Forces and potentials from energy bounds for ¹A₁, ³B₁ and ¹B₁ in Li₂⁴⁺ beside two charges −1/2 (regular tetrahedron, R = 0.8 bohr)

Two electrons move in the continuum around fixed point charges: Li(1), Li(2), X(1) and X(2) form a regular tetrahedron of edge R, where R = 0.8. In atomic units Ĥ = h₁ + h₂ + 1/r₁₂, with h = −∇²/2 − 3/r_Li(1) − 3/r_Li(2) + (1/2)/r_X(1) + (1/2)/r_X(2). Energies omit the Coulomb energy among the centres, −4·(3/2)/0.8 + (1/4)/0.8 + 9/0.8 = 4.0625. The point group is C2v, with Li(1) at (0.40, 0, 0.08), Li(2) at (−0.40, 0, 0.08), X(1) at (0, −0.40, −0.48) and X(2) at (0, 0.40, −0.48). In each of the sectors ¹A₁ (totally symmetric), ³B₁ (transforming like x) and ¹B₁, the levels are E₀ ≤ E₁ ≤ …, with each multiplet counted once. What does an enclosure of E₀ prove about the exact state?

Bounds are rounded outwards (lower ones and ρ down, upper ones up), and the factor 2λ + 2c − s is rounded up. Relative widths come from the printed numbers.

Certified lower bounds on the levels of h include −7.831 (1a₁), −5.094 (1b₁), −2.715 (2a₁), −1.752 (2b₁) and −1.435 (3b₁). Their sums bound the levels of Ĥ, as the repulsion is positive. Bazley's projection, 1/r₁₂ ≥ (Q r₁₂ Q)⁻¹ with Q spanned by the pairs of 37 orbitals, restores part of it:

sector | some low configurations without repulsion | Bazley's E₀ ≥ | Bazley's E₁ ≥
¹A₁ | (1a₁)² −15.662, 1a₁ 2a₁ −10.546, (1b₁)² −10.188 | −14.091 | −9.659
³B₁ | 1a₁ 1b₁ −12.925, 1a₁ 2b₁ −9.583, 1a₁ 3b₁ −9.266 | −11.889 | −9.058
¹B₁ | 1a₁ 1b₁ −12.925, 1a₁ 2b₁ −9.583, 1a₁ 3b₁ −9.266 | −11.222 | −9.017

A normalized ψ of K correlated Gaussians has λ = ⟨Ĥ⟩ and r = (Ĥ − λ)ψ. Even with half its kinetic energy, h is certified to stay above −12.6. So with T the electrons' kinetic energy and any s > 0, Ĥ + c ≥ (T + s)/2 for c = 25.2 + s/2. Given ρ ≤ E₁ and μ ≥ ⟨r|(Ĥ + c)⁻¹|r⟩, the weighted Temple inequality bounds λ − E₀ by ε = μ(ρ + c)/(ρ − λ). Where Bazley's bound on E₀ is closer, ε is the distance to that. The part χ of ψ orthogonal to the exact state lies above ρ and has ⟨χ|Ĥ − E₀|χ⟩ ≤ ε, so ‖χ‖² ≤ b = ε/(ρ − λ) and ⟨χ|T|χ⟩ ≤ τ = 2ε + (2λ + 2c − s)b. By hydrogen's inequality ⟨χ|1/r|χ⟩ ≤ ‖χ‖‖∇χ‖, its 1/r₁₂ is at most √(bτ), and its Σ1/r over both electrons twice that. For an operator A ≥ 0, √⟨A⟩ obeys the triangle inequality, so the exact mean lies between the two values (√⟨ψ|A|ψ⟩ ± √⟨χ|A|χ⟩)², once the larger is divided by 1 − b. Each step is rounded outwards, with μ covering the rounding of λ, and each ± has one more unit in its last digit for the rounding of the root before it.

¹A₁ has ρ = −9.659, s = 5 and c = 27.7. Some smaller bases give:

K | λ | μ | ε | b | τ | √(T in ψ) ± √τ | exact T
32 | −13.99080 | 0.00126 | 0.00525 | 0.00122 | 0.0379 | 2.961 ± 0.196 | [7.6, 10.0]
64 | −13.991248 | 0.000114 | 0.000475 | 0.000110 | 0.00342 | 2.9615 ± 0.0586 | [8.42, 9.13]
128 | −13.9912852 | 1.29×10⁻⁵ | 0.0000538 | 1.25×10⁻⁵ | 0.000388 | 2.9615 ± 0.0198 | [8.65, 8.89]

At K = 256 (140 s), λ = −13.9912888 and μ = 2.92×10⁻⁶. Rounding up, ε = 0.0000122, b = 0.0000122/4.3322888 = 2.82×10⁻⁶, τ = 2·0.0000122 + 22.42·2.82×10⁻⁶ = 8.77×10⁻⁵ and √(bτ) = 1.58×10⁻⁵.

A | mean in ψ | its root ± √(bound in χ) | exact mean | relative width
T | 8.770286 | 2.96147 ± 0.00938 | [8.71, 8.83] | 1.4%
1/r₁₂ | 1.561593 | 1.24964 ± 0.00399 | [1.551, 1.572] | 1.3%
Σ1/r_Li(1) | 4.470412 | 2.11433 ± 0.00564 | [4.446, 4.495] | 1.1%
Σ1/r_X(1) | 2.499303 | 1.58092 ± 0.00564 | [2.481, 2.518] | 1.5%

³B₁ has ρ = −9.058, s = 5 and c = 27.7. Some smaller bases give:

K | λ | μ | ε | b | τ | √(T in ψ) ± √τ | exact T
16 | −11.8624 | 0.00759 | 0.0266 | 0.00949 | 0.307 | 3.292 ± 0.556 | [7.4, 15.0]
32 | −11.86519 | 0.00102 | 0.00678 | 0.00242 | 0.0782 | 3.291 ± 0.281 | [9.0, 12.8]
64 | −11.865566 | 9.70×10⁻⁵ | 0.000645 | 0.000230 | 0.00743 | 3.2913 ± 0.0863 | [10.2, 11.5]

At K = 128 (40 s), λ = −11.8655978 and μ = 1.49×10⁻⁵. Rounding up, ε = 0.0000990, b = 0.0000990/2.8075978 = 3.53×10⁻⁵, τ = 2·0.0000990 + 26.67·3.53×10⁻⁵ = 0.00114 and √(bτ) = 0.000201.

A | mean in ψ | its root ± √(bound in χ) | exact mean | relative width
T | 10.83243 | 3.2913 ± 0.0339 | [10.61, 11.06] | 4.2%
1/r₁₂ | 1.03156 | 1.0157 ± 0.0143 | [1.002, 1.061] | 5.7%
Σ1/r_Li(1) | 4.34261 | 2.0839 ± 0.0202 | [4.25, 4.43] | 4.1%
Σ1/r_X(1) | 2.32611 | 1.5252 ± 0.0202 | [2.26, 2.39] | 5.6%

¹B₁ has ρ = −9.017, s = 5 and c = 27.7. Some smaller bases give:

K | λ | μ | ε | b | τ | √(T in ψ) ± √τ | exact T
32 | −11.0679 | 0.00179 | 0.0164 | 0.00800 | 0.259 | 3.083 ± 0.510 | [6.6, 13.1]
64 | −11.06860 | 0.000183 | 0.00167 | 0.000814 | 0.0264 | 3.083 ± 0.164 | [8.5, 10.6]
128 | −11.068665 | 2.88×10⁻⁵ | 0.000263 | 0.000129 | 0.00418 | 3.0829 ± 0.0648 | [9.10, 9.91]

At K = 256 (140 s), λ = −11.0686738 and μ = 5.73×10⁻⁶. Rounding up, ε = 0.0000522, b = 0.0000522/2.0516738 = 2.55×10⁻⁵, τ = 2·0.0000522 + 28.27·2.55×10⁻⁵ = 0.000826 and √(bτ) = 0.000146.

A | mean in ψ | its root ± √(bound in χ) | exact mean | relative width
T | 9.50429 | 3.0829 ± 0.0289 | [9.32, 9.69] | 3.9%
1/r₁₂ | 1.68407 | 1.2977 ± 0.0122 | [1.652, 1.716] | 3.8%
Σ1/r_Li(1) | 4.09140 | 2.0227 ± 0.0172 | [4.02, 4.17] | 3.7%
Σ1/r_X(1) | 2.29137 | 1.5137 ± 0.0172 | [2.23, 2.35] | 5.2%

The total energy E is E₀ ∈ [λ − ε, λ] plus the centres' own 4.0625. The virial theorem gives the force on a uniform stretch, −R dE/dR = E + ⟨T⟩:

state | E | E + ⟨T⟩ | dE/dR | the frame tends to
¹A₁ | [−9.9289, −9.9287] | [−1.2189, −1.0987] | [1.37, 1.53] | shrink
³B₁ | [−7.8032, −7.8030] | [2.8068, 3.2570] | [−4.08, −3.50] | expand
¹B₁ | [−7.0063, −7.0061] | [2.3137, 2.6839] | [−3.36, −2.89] | expand

The exact means are ordered (with overlapping ones in braces) as follows.
T: ¹A₁ < ¹B₁ < ³B₁
1/r₁₂: ³B₁ < ¹A₁ < ¹B₁
Σ1/r_Li(1): ¹B₁ < ³B₁ < ¹A₁
Σ1/r_X(1): {¹B₁, ³B₁} < ¹A₁